When do the charges 5 and −6 bind the state (1,0,2)?

An electron in ℝ³ has H = −½Δ − 5/r_A + 6/r_B in atomic units, with A and B fixed R apart. In ξ = (r_A+r_B)/R and η = (r_B−r_A)/R, that state has axial angular momentum m = 2, one node in ξ and no node in η. We enclose the critical distance R* beyond which its energy E is negative.

Bounds are rounded outwards (lower ones down, upper ones up). Gaps and percentages come from the printed bounds, and the last table's shares are rounded down.

Far apart it is A's n = 4 parabolic state with n₁ = 1 and n₂ = 0, and E ≈ −25/32 + 6/R − 36/(5R²), whose first two terms cancel at R = 7.68. By scaling, a level once bound stays so as R grows. At zero energy, 2r_Ar_B·H splits into X = −∂(ξ²−1)∂ + 4/(ξ²−1) + Rξ and Y = −∂(1−η²)∂ + 4/(1−η²) − 11Rη. The state is bound exactly when X's second eigenvalue α and Y's lowest β have α + β < 0.
Put κ² = 2R and x = κ(ξ−1). Expand in Laguerre functions, f = x e^(−x/2) Σ cₖLₖ⁽²⁾(x), whose squared norms go as the binomials C(k+2,2). X is the diagonal κ(2k+3) + κ²/2 + ¼, plus D†D with D = x d/dx + ½, minus 2κ/(x+2κ). D†D is a sum of squares, Σ ¼C(k+2,2)[k·cₖ₋₁ − (k+3)cₖ₊₁]². The last term is −1 plus more squares, since f²x/(x+2κ) is the minimum of (f−d)² + xd²/(2κ) over a second series d with coefficients dₖ. On series Σ (2l+1)uₗPₗ⁽²⁾(η) of associated Legendre functions, Y has the form Σ C(l+2,4)[(2l+1)(l²+l−11R)uₗ² + 11R(l+3)(uₗ−uₗ₊₁)²]. Dropping squares lowers every eigenvalue, setting coefficients to zero raises it, and the negative pivots of Gaussian elimination count a form's negative eigenvalues. Forms are shown rounded, but their pivots come from the exact ones.

Take κ = 3.05, so R = 4.65125, and drop the squares that reach k ≥ 4 or l ≥ 8. X − 21 leaves a tail ≥ 16.4 and
−7.949c₀² − 5.546c₁² + 25.51c₂² + 103.5c₃² + 0.25(3c₁)² + 0.75(c₀ − 4c₂)² + 1.5(2c₁ − 5c₃)² + (c₀ − d₀)² + 3(c₁ − d₁)² + 6(c₂ − d₂)² + 10(c₃ − d₃)² + 0.4918(d₀ − d₁)² + 1.967(d₁ − d₂)² + 4.918(d₂ − d₃)²,
with the pivots 1.49 (d₀), −6.87 (c₀), 5.31 (d₁), 4.01 (c₁), 11.8 (d₂), 41.9 (c₂), 12.7 (d₃), 82.4 (c₃), so α ≥ 21. Y + 21 leaves a tail ≥ 41.8 and this matrix:
l | diagonal | to l+1 | pivot
2 | 135 | −255.8 | 135
3 | 1155 | −1535 | 670
4 | 5535 | −5372 | 2020
5 | 19635 | −14326 | 5347
6 | 57330 | −32233 | 18946
7 | 81064 | – | 26226
With no negative pivot, β ≥ −21, so R* ≥ 4.65125.

Take κ = 3.2, so R = 5.12, and zero the coefficients with k ≥ 4 or l ≥ 8. X − 24 leaves the form
−10.03c₀² − 10.89c₁² + 16.62c₂² + 91.7c₃² + 0.25(3c₁)² + 0.75(c₀ − 4c₂)² + 1.5(2c₁ − 5c₃)² + 2.5(3c₂)² + 3.75(4c₃)² + (c₀ − d₀)² + 3(c₁ − d₁)² + 6(c₂ − d₂)² + 10(c₃ − d₃)² + 0.4688(d₀ − d₁)² + 1.875(d₁ − d₂)² + 4.688(d₂ − d₃)² + 9.375d₃²,
with the pivots 1.47 (d₀), −8.96 (c₀), 5.21 (d₁), −1.37 (c₁), 12.7 (d₂), 55.3 (c₂), 22.2 (d₃), 351 (c₃), so α < 24. Y + 24 leaves this matrix:
l | diagonal | to l+1 | pivot
2 | 150 | −281.6 | 150
3 | 1260 | −1690 | 731
4 | 5940 | −5914 | 2037
5 | 20790 | −15770 | 3619
6 | 60060 | −35482 | −8662
7 | 151200 | – | 296534
With one negative pivot, β < −24, so R* < 5.12.

With R tuned, longer cuts close in on R*:
Laguerre terms | Legendre terms | R* ≥ | R* < | gap/R* | time
3 | 2 | 2.2 | 11.0 | 180% | 10 ms
3 | 4 | 3.79 | 5.18 | 28% | 20 ms
4 | 6 | 4.825 | 4.894 | 1.4% | 10 ms
6 | 8 | 4.8820 | 4.8845 | 0.051% | 30 ms
9 | 8 | 4.88377 | 4.88406 | 0.0059% | 50 ms
13 | 10 | 4.8840077 | 4.8840092 | 3.1×10⁻⁵% | 70 ms
The estimate 7.68 was 57% too large.

Past 4.88, separation at E < 0 encloses the energy:
R | E | share of −25/32, at least | large-R series
5.4 | [−0.0309, −0.0308] | 3.9% | 0.0829
6.3 | [−0.0873, −0.0872] | 11% | −0.0103
7.8 | [−0.174, −0.173] | 22% | −0.130
9.8 | [−0.267, −0.266] | 34% | −0.244
15 | [−0.420, −0.419] | 53% | −0.413
24 | [−0.546, −0.545] | 69% | −0.544